Lowest level of a polyomino of 17 squares with hard, free and attractive walls

· · · A · ·
· · · B C ·
· · D E F G
H I J K L M
N · O P Q ·

In the union of these 17 unit squares, a particle has the energy ∫|∇ψ|² + ∮αψ², so that ∂ψ/∂n + αψ = 0 on the boundary. Here α = −0.5 along the bottom of OPQ; α = 0 (free, or Neumann) along the bottom of M; and α = ∞ (hard, ψ = 0) on every other wall. Bound the lowest eigenvalue λ, in the continuum, and decide its sign. Where is the coarse lower bound's slack?

Bounds are rounded outwards (lower ones down, upper ones up). Gaps come from the printed numbers.

Along a straight run of squares, the energy per unit probability is at least the lowest level of an interval with the same length and end coefficients.

direction | runs | length | α at the ends | level ≥
along x | A, N | 1 | ∞, ∞ | 9.869
along x | BC | 2 | ∞, ∞ | 2.467
along x | DEFG | 4 | ∞, ∞ | 0.616
along x | HIJKLM | 6 | ∞, ∞ | 0.274
along x | OPQ | 3 | ∞, ∞ | 1.096
along y | ABEKP | 5 | −0.5, ∞ | −0.243
along y | CFLQ | 4 | −0.5, ∞ | −0.230
along y | DJO | 3 | −0.5, ∞ | −0.185
along y | GM | 2 | 0, ∞ | 0.616
along y | HN | 2 | ∞, ∞ | 2.467
along y | I | 1 | ∞, ∞ | 9.869

No square's two runs are cheaper than K's, so slicing gives λ ≥ 0.031.

From above, try a piecewise bilinear ψ with these corner values:

 ·  ·  ·  0  0  ·  ·
 ·  ·  ·  0  0  0  ·
 ·  ·  0  0  3  0  0
 0  0  0  6  7  4  0
 0  0  0 12 12  0  0
 0  0  0 20 20  0  ·

Summed over A to Q, ∫|∇ψ|² = (0 + 36 + 36 + 144 + 178 + 150 + 64 + 0 + 0 + 576 + 184 + 420 + 64 + 0 + 1696 + 384 + 1696)/6 = 938 and ∫ψ² = (0 + 36 + 36 + 144 + 664 + 516 + 64 + 0 + 0 + 1008 + 3172 + 1380 + 64 + 0 + 3136 + 9408 + 3136)/36 = 1897/3. The integral of ψ² is 2000/3 where α = −0.5. So λ ≤ 1814/1897 ≤ 0.9563.

Hersch's method gives each shared edge its own number p, and adds p∫ψ² over that edge to the energy on one side and −p∫ψ² on the other, which changes nothing in total. Each square then separates into intervals with these Robin coefficients at their ends (α at walls), and λ is at least the lowest square's level. The table gives each interval's two coefficients and its ground state, with rounded constants and coordinates measured within the square, and adds up the exact levels, each rounded down.

square | x ends: ground state | y ends: ground state | level ≥
A | (∞, ∞): sin(πx) | (−3.03, ∞): sinh(3.02(1−y)) | 9.869 − 9.094 = 0.775
B | (∞, 0.2): sin(1.69x) | (−1.51, 3.03): sinh(1.45(1−y) + 0.52) | 2.851 − 2.112 = 0.739
C | (−0.2, ∞): sin(1.43(1−x)) | (−1.4, ∞): sinh(1.14(1−y)) | 2.050 − 1.301 = 0.749
D | (∞, −0.82): sin(0.722x) | (−0.93, ∞): sin(0.455(1−y)) | 0.520 + 0.207 = 0.727
E | (0.82, 0.11): cos(0.877x − 0.75) | (−0.62, 1.51): sinh(0.189(1−y) + 0.13) | 0.768 − 0.036 = 0.732
F | (−0.11, 1.21): cos(0.836x + 0.13) | (−0.57, 1.4): sin(0.158(1−y) + 0.11) | 0.698 + 0.025 = 0.723
G | (−1.21, ∞): sinh(0.811(1−x)) | (−0.49, ∞): sin(1.18(1−y)) | −0.658 + 1.382 = 0.724
H | (∞, −2.35): sinh(2.30x) | (3.03, ∞): sin(2.46(1−y)) | −5.307 + 6.050 = 0.743
I | (2.35, −3.02): cosh(3.02x + 1.0) | (∞, ∞): sin(πy) | −9.132 + 9.869 = 0.737
J | (3.02, −0.56): sin(0.646x + 0.21) | (−0.28, 0.93): sin(0.565(1−y) + 0.55) | 0.416 + 0.318 = 0.734
K | (0.56, 0.32): cos(0.899x − 0.56) | (−0.44, 0.62): sinh(0.296(1−y) + 0.52) | 0.808 − 0.088 = 0.720
L | (−0.32, 0.89): sin(0.489(1−x) + 0.50) | (0.01, 0.57): cos(0.699y − 0.014) | 0.239 + 0.488 = 0.727
M | (−0.89, ∞): sin(0.568(1−x)) | (0, 0.49): cos(0.648y) | 0.322 + 0.419 = 0.741
N | (∞, ∞): sin(πx) | (∞, −3.03): sinh(3.02y) | 9.869 − 9.094 = 0.775
O | (∞, −0.6): sin(1.05x) | (−0.5, 0.28): cosh(0.623(1−y) + 0.48) | 1.108 − 0.388 = 0.720
P | (0.6, 0.51): cos(1.01x − 0.54) | (−0.5, 0.44): cosh(0.534(1−y) + 1.2) | 1.013 − 0.286 = 0.727
Q | (−0.51, ∞): sin(1.15(1−x)) | (−0.5, −0.01): cosh(0.777(1−y) − 0.013) | 1.333 − 0.604 = 0.729

Hence λ ≥ 0.720, set by K and O. Subdividing tightens this. Each row below uses the optimal p on its grid for the lower bound, and Rayleigh–Ritz with piecewise biquadratic functions for the upper one. The best trial state's kinetic energy is 1.28. Graded parts grow as 1:3:5:… from both ends.

parts per side | numbers p | functions | lower | upper | gap/kinetic energy | time
1 | 22 | 51 | 0.726 | 0.807 | 6.3% | 9 ms
2 equal | 112 | 239 | 0.748 | 0.797 | 3.8% | 30 ms
4 graded | 496 | 1023 | 0.769 | 0.789 | 1.6% | 50 ms
8 graded | 2080 | 4223 | 0.7787 | 0.7864 | 0.60% | 0.2 s
16 graded | 8512 | 17151 | 0.7825 | 0.7855 | 0.23% | 1.1 s

The attraction is too weak to pull λ below zero, which slicing is the first to prove.

With undivided squares, the best p makes all 17 levels equal, and their Lagrange multipliers act as probabilities. On the best trial state the 17 inequalities have a total slack of 0.7855 − 0.726 ≈ 0.060. The shares, uncertified, are:

square | multiplier | trial probability | slack
P | 36.4% | 38.6% | 0.4%
K | 14.1% | 14.7% | 1.0%
Q | 12.7% | 13.3% | 11.6%
O | 11.5% | 12.3% | 2.2%
L | 9.0% | 7.5% | 38.9%
J | 5.2% | 5.0% | 16.9%
E | 4.0% | 3.6% | 8.3%
F | 3.3% | 2.6% | 4.6%
D | 0.9% | 0.8% | 2.1%
M | 1.6% | 0.8% | 9.6%
G | 0.5% | 0.3% | 0.6%
B | 0.4% | 0.2% | 1.4%
C | 0.3% | 0.2% | 0.7%
I | 0.1% | 0.1% | 1.6%
the other three together | <0.1% | <0.1% | 0.1%